An undecomino in the magnetic field B = 2

■ ■ ■ · ·
■ ■ ■ ■ ■
■ ■ ■ · ·

These unit squares have the origin at the picture's lower left corner. Bound the lowest eigenvalue λ₁ of the continuum (−i∇ − A)², with curl A = B and hard walls.

Bounds, including that on |A|, are rounded outwards (lower ones down, upper ones up). Percentages come from the printed bounds.

The flux is 2×11/2π = 3.50 quanta. Take A = B(−0.7y + 1, 0.3x − 0.5).

hull corner | A/B | squared
(0, 3) | (−1.1, −0.5) | 1.46
(0, 0) | (1, −0.5) | 1.25
(3, 0) | (1, 0.4) | 1.16
(5, 1) | (0.3, 1) | 1.09
(5, 2) | (−0.4, 1) | 1.16
(3, 3) | (−1.1, 0.4) | 1.37

So |A| ≤ 1.21B, and by the triangle inequality no √λₙ moves faster than 1.21 per unit of B. If the bound so carried for level n exceeds Ritz value n − 1, Lehmann–Goerisch restores tight lower bounds below n. Each step thus spends at least one level. At B = 0, where Lehmann–Goerisch starts the chain from Liu's bound on a higher level, 2.1099 ≤ λ₁ ≤ 2.1100. Each row carries one bound to the next field, checks it against the Ritz value below it, and encloses λ₁ there.

at the old B | new B | carried bound | Ritz | λ₁
λ₂₅ ≥ 36.94 | 0.04 | (√36.94 − 0.0484)² ≥ 36.35 | λ₂₄ ≤ 35.84 | 2.110 to 2.111
λ₂₄ ≥ 35.48 | 0.08 | (√35.48 − 0.0484)² ≥ 34.90 | λ₂₃ ≤ 34.32 | 2.110 to 2.111
λ₂₃ ≥ 34.07 | 0.18 | (√34.07 − 0.121)² ≥ 32.67 | λ₂₂ ≤ 31.83 | 2.114 to 2.115
λ₂₁ ≥ 31.17 | 0.24 | (√31.17 − 0.0726)² ≥ 30.36 | λ₂₀ ≤ 29.80 | 2.118 to 2.119
λ₂₀ ≥ 29.62 | 0.28 | (√29.62 − 0.0484)² ≥ 29.09 | λ₁₉ ≤ 28.57 | 2.121 to 2.122
λ₁₈ ≥ 28.00 | 0.38 | (√28.00 − 0.121)² ≥ 26.73 | λ₁₇ ≤ 26.42 | 2.131 to 2.132
λ₁₇ ≥ 26.23 | 0.54 | (√26.23 − 0.1936)² ≥ 24.28 | λ₁₆ ≤ 24.00 | 2.153 to 2.154
λ₁₆ ≥ 23.88 | 0.62 | (√23.88 − 0.0968)² ≥ 22.94 | λ₁₅ ≤ 22.77 | 2.167 to 2.168
λ₁₅ ≥ 22.61 | 0.68 | (√22.61 − 0.0726)² ≥ 21.92 | λ₁₄ ≤ 21.69 | 2.178 to 2.179
λ₁₄ ≥ 21.61 | 0.86 | (√21.61 − 0.2178)² ≥ 19.63 | λ₁₃ ≤ 19.40 | 2.219 to 2.220
λ₁₂ ≥ 19.18 | 0.96 | (√19.18 − 0.121)² ≥ 18.13 | λ₁₁ ≤ 18.03 | 2.246 to 2.247
λ₁₁ ≥ 17.93 | 1.18 | (√17.93 − 0.2662)² ≥ 15.74 | λ₁₀ ≤ 15.58 | 2.314 to 2.315
λ₉ ≥ 15.20 | 1.4 | (√15.20 − 0.2662)² ≥ 13.19 | λ₈ ≤ 13.02 | 2.396 to 2.397
λ₈ ≥ 12.99 | 1.5 | (√12.99 − 0.121)² ≥ 12.13 | λ₇ ≤ 11.92 | 2.437 to 2.438
λ₇ ≥ 11.90 | 1.56 | (√11.90 − 0.0726)² ≥ 11.40 | λ₆ ≤ 11.23 | 2.463 to 2.464
λ₆ ≥ 11.21 | 1.7 | (√11.21 − 0.1694)² ≥ 10.10 | λ₅ ≤ 9.911 | 2.528 to 2.529
λ₅ ≥ 9.866 | 1.94 | (√9.866 − 0.2904)² ≥ 8.126 | λ₄ ≤ 7.950 | 2.649 to 2.650
λ₄ ≥ 7.944 | 2 | (√7.944 − 0.0726)² ≥ 7.540 | λ₃ ≤ 6.536 | 2.68219 to 2.68231

After 18 steps with 1091 quintic functions (6.7 s), 2.68219 ≤ λ₁ ≤ 2.68231, a width of 0.021% of the magnetic shift, which is about 2.68231 − 2.1099 = 0.57241. Also 4.211 ≤ λ₂ ≤ 4.212 and 6.532 ≤ λ₃ ≤ 6.536. The Landau bound λ₁ ≥ B reaches 75% of λ₁, and the diamagnetic bound, which is the field-free 2.1099, reaches 79%. Uncertified, the field-free state has the position covariance C ≈ [0.326, 0; 0, 0.287], so its shift B² det C/tr C ≈ 0.611 in the best linear gauge is 1.07 times the true one.